Three qubits on a triangle with Heisenberg exchange, and two modes with transverse coupling

With Pauli matrices X, Y, Z and untruncated oscillators a and b, in units of a's quantum,
H = 0.5(Z₁ + Z₂ + Z₃) + 0.5(X₁X₂ + Y₁Y₂ + Z₁Z₂ + X₁X₃ + Y₁Y₃ + Z₁Z₃ + X₂X₃ + Y₂Y₃ + Z₂Z₃) + a†a + 1.5b†b + 0.3(X₁ + X₂ + X₃)(a + a†) + (0.2(X₁ + X₃) − 0.4X₂)(b + b†).
Bound the ground energy E from below, by sums of squares and by constraints on the ground state's moments.

Bounds are rounded outwards (lower ones down, upper ones up). Gaps and percentages come from the printed numbers, unless stated otherwise.

H is real and commutes with Z₁Z₂Z₃(−1)^(a†a + b†b) and the relabelling (3 → 1, 1 → 3). A Ritz state with up to 8 quanta gives E ≤ −2.20833701, which is S ≈ 0.208 below the uncoupled level at −2.000. Dropping the squares A†A with A = 0.3(X₁ + X₂ + X₃) + a and 1.5A†A with A = (2/15)(X₁ + X₃) − (4/15)X₂ + b leaves −0.43 + 0.5(Z₁ + Z₂ + Z₃) + (32/75)(X₁X₂ + X₂X₃) + 0.5(Y₁Y₂ + Z₁Z₂ + Y₁Y₃ + Z₁Z₃ + Y₂Y₃ + Z₂Z₃) + (4/15)X₁X₃, so E ≥ −2.4153, a gap of 1.0 S.

Any other squares A†A may be dropped too, if what remains acts on the qubits alone. Letting A combine a, a†, b, b† and qubit operators of the same symmetry gives −2.2180, closing 95% of that gap. Further terms in A, the best pair first, with the runners-up in brackets:
Z₁Z₂Z₃b and Z₁Z₂Z₃b†: −2.2116, 98% closed (in their place, the pair with Y₁Z₂Y₃b would reach about −2.2122 and that with Z₂b −2.2138).
Z₁Z₂Z₃a and Z₁Z₂Z₃a†: −2.2101, 99% closed (in their place, the pair with Y₁Z₂Y₃a would reach about −2.2104 and that with X₁X₃a −2.2105).

Allowing every A that is linear in the oscillators is the same as minimizing ⟨H⟩ over moments of degree 2 with all ⟨A†A⟩ ≥ 0, and gives −2.208361. An eigenstate also has ⟨[H, O]⟩ = 0, which that optimum violates. Of the most violated cases, these four gain most, with shares from unrounded bounds:
[H, X₁X₃a²] = −0.6(X₁a + X₃a) − 0.6X₁X₂X₃a − 2X₁X₃a² + i(X₁Y₃a² + Y₁X₃a²) − i(X₁Y₂Z₃a² − X₁Z₂Y₃a² − Y₁Z₂X₃a² + Z₁Y₂X₃a²) has the mean 0.0027. Imposed alone, it closes 2.5% of what is left.
[H, X₁X₂a²] = −0.6(X₁a + X₂a) − 0.6X₁X₂X₃a − 2X₁X₂a² + i(X₁Y₂a² + Y₁X₂a²) + i(X₁Y₂Z₃a² − X₁Z₂Y₃a² + Y₁X₂Z₃a² − Z₁X₂Y₃a²) has the mean −0.0013. Imposed alone, it closes 1.5% of what is left.
[H, Y₁X₂Y₃a] = −0.3Y₁Y₃ + 0.3i(Y₁X₂Z₃ + Z₁X₂Y₃) − i(Y₁Z₂a − Y₁Z₃a − Z₁Y₃a + Z₂Y₃a) − i(X₁X₂Y₃a + Y₁X₂X₃a − Y₁Y₂Y₃a) − Y₁X₂Y₃a + 0.6i(Y₁X₂Z₃a² + Y₁X₂Z₃a†a + Z₁X₂Y₃a² + Z₁X₂Y₃a†a) + 0.4i(Y₁X₂Z₃ab + Y₁X₂Z₃b†a + Z₁X₂Y₃ab + Z₁X₂Y₃b†a) has the mean 0.0010. Imposed alone, it closes under 1% of what is left.
[H, X₁Y₂Y₃a] = −0.3Y₂Y₃ + 0.3i(X₁Y₂Z₃ + X₁Z₂Y₃) − i(Z₁Y₂a + Z₁Y₃a − Y₂Z₃a − Z₂Y₃a) − i(X₁X₂Y₃a + X₁Y₂X₃a − Y₁Y₂Y₃a) − X₁Y₂Y₃a + 0.6i(X₁Y₂Z₃a² + X₁Y₂Z₃a†a + X₁Z₂Y₃a² + X₁Z₂Y₃a†a) + 0.4i(X₁Y₂Z₃ab + X₁Y₂Z₃b†a) − 0.8i(X₁Z₂Y₃ab + X₁Z₂Y₃b†a) has the mean −6.4e-4. Imposed alone, it closes under 1% of what is left.
A ground state has ⟨O†[H, O]⟩ ≥ 0 as well, since O cannot lower its energy. The cases that limit the fourth moments are
O = a²: ⟨0.6(X₁a†²a + X₂a†²a + X₃a†²a) + 2a†²a²⟩ ≤ 0.
O = ab: ⟨0.2(X₁a†b†a + X₃a†b†a) − 0.4X₂a†b†a + 0.3(X₁a†b†b + X₂a†b†b + X₃a†b†b) + 2.5a†b†ab⟩ ≤ 0.
O = b²: ⟨0.4(X₁b†²b + X₃b†²b) − 0.8X₂b†²b + 3b†²b²⟩ ≤ 0.

In the table O runs over the products whose commutator fits the degree, and ⟨Oᵢ†[H, Oⱼ]⟩ is a positive matrix. A row keeps the bound from a subset of its constraints if that came out higher.
constraints | moments | lower bound | gap/S | time
degree 2: squares | 161 | −2.208361 | 1.2e-4 | 40 ms
and [H, O] | 161 | −2.2083470 | 4.8e-5 | 50 ms
and O†[H, O] | 161 | −2.2083445 | 3.6e-5 | 0.3 s
degree 4: squares alone | 723 | −2.208361 | 1.2e-4 | 1 s
and O†[H, O] for O = a², ab, b² | 723 | −2.20833715 | 6.7e-7 | 2 s
and [H, O] | 723 | −2.20833705 | 1.9e-7 | 3 s
and O†[H, O] | 723 | −2.20833705* | 1.9e-7 | 40 s
*Proved, but the solver was too inaccurate to tell whether these constraints give more.
Squares of degree 4 alone gain nothing, as their quartic terms cannot cancel. The solver's residuals are bounded with the ground state's ‖aᵏψ‖ ≤ 0.9ᵏ and ‖bᵏψ‖ ≤ (8/15)ᵏ, which follow from taking those powers for O. Maximizing ⟨H⟩ under the last row's constraints gives E ≤ −2.208318 with no trial state.

With ⟨H⟩ held below the Ritz bound, the sixth row encloses these moments of the equal mixture of ground states:
moment | first row's optimum (uncertified) | proved
⟨Z₁⟩ | −0.591 | [−0.5909, −0.5907]
⟨Z₂⟩ | 0.255 | [0.2549, 0.2551]
⟨X₁X₂⟩ | −0.706 | [−0.7064, −0.7063]
⟨Y₁Y₂⟩ | −0.615 | [−0.6149, −0.6148]
⟨Z₁Z₂⟩ | −0.604 | [−0.6043, −0.6042]
⟨X₁X₃⟩ | 0.416 | [0.4158, 0.4159]
⟨Y₁Y₃⟩ | 0.290 | [0.2900, 0.2901]
⟨Z₁Z₃⟩ | 0.294 | [0.2940, 0.2941]
⟨X₁a⟩ | −0.122 | [−0.1218, −0.1217]